Rydberg blockade on a king's graph, at detuning Δ = 0.5

16 atoms sit on a square grid of spacing 1:
  1  2  3  4
  5  6  7  8
  9 10 11 12
 13 14 15 16
A radius of 1.6 blockades 42 pairs. No such pair may be doubly excited. In units of half the Rabi frequency, H = −Σ σˣᵢ − Δk on the allowed configurations, where k counts excited atoms and Δ = 0.5. Bound the lowest energy E₀.

Bounds, including those on Hψ/ψ, ⟨k⟩ and the cliques' levels, are rounded outwards (lower ones down, upper ones up). Widths come from the printed bounds.

Keeping the blockade only inside the cliques {1,2,5,6}, {3,4,7,8}, {9,10,13,14}, {11,12,15,16} enlarges the space, which can only lower the energy. Each clique is then a superatom whose drive grows as √size, with lowest level −(0.5 + √(0.25 + 4×4))/2 > −2.266, so E₀ ≥ −4×2.266 = −9.064.

Off-diagonal elements are ≤ 0, so E₀ ≥ min Hψ/ψ for any ψ > 0 (Barta). The N(k) configurations with k excitations leave at most F(k) atoms free to be excited. Take ψ = 0.57ᵏ. Then Hψ/ψ (last column) is lowest for an excited set that leaves the most free:
k | N | such a set | its free atoms | F | −k/0.57 − 0.5k − 0.57F ≥
0 | 1 | {} | {1…16} | 16 | −9.12
1 | 16 | {1} | {3,4,7…16} | 12 | −9.1
2 | 78 | {1,3} | {9…16} | 8 | −9.07
3 | 140 | {1,3,9} | {11,12,15,16} | 4 | −9.05
4 | 79 | {1,3,9,11} | {} | 0 | −9.02
So this ψ gives E₀ ≥ −9.12. From above, ψ = 0.6ᵏ weights the rows by N×0.36ᵏ ≈ 1, 5.76, 10.1, 6.53, 1.33. The unrounded weights give ⟨k⟩ ≥ 2.057, so E₀ ≤ −(0.5 + 2/0.6)⟨k⟩ ≤ −7.88.

Now let ψ be any function of k. Barta gives E₀ ≥ −9.07 if every ratio r(k) = ψ(k+1)/ψ(k) has F(k)r(k) ≤ 9.07 − 0.5k − k/r(k−1). Rounding each down:
  r(0) = 9.07/16 → 0.566
  r(1) = (9.07 − 0.5 − 1/0.566)/12 → 0.566
  r(2) = (9.07 − 1 − 2/0.566)/8 → 0.567
  r(3) = (9.07 − 1.5 − 3/0.567)/4 → 0.569
and finally 9.07 − 2 − 4/0.569 ≈ 0.040 ≥ 0. This is a tridiagonal eigenproblem with squared off-diagonals (k+1)F(k) = 16, 24, 24, 16. Rayleigh's upper bound replaces F(k) by its mean (k+1)N(k+1)/N(k), giving 16, 2²×78/16 ≈ 19.5, 3²×140/78 ≈ 16.2, 4²×79/140 ≈ 9.03.

Barta's and Rayleigh's bounds, each optimized separately, with parameters counted after symmetry and widths relative to the 6.1345 that driving provably gains below −2:
  ψ(k), from the two tridiagonal eigenvalues (4 parameters): [−9.0623, −7.9167], 19%
  a factor per excited atom (3 parameters): [−9.0623, −8.0968], 16%
  × a function of k (6 parameters): [−8.7302, −8.1026], 10%
  × a factor per free atom (8 parameters): [−8.2910, −8.1330], 2.6%
  × pair factors at distance 2 in the blockade graph (14 parameters): [−8.2244, −8.1337], 1.5%
  eigenvector (all 314 configurations): [−8.1346, −8.1345]

Eigenvectors also give E₀ ≥ −7.6229 at Δ = 0.25 and −8.6846 at 0.75. By concavity in Δ, the ground state's ⟨k⟩ lies between 4(8.1345 − 7.6229) = 2.0464 and 4(8.6846 − 8.1345) = 2.2004.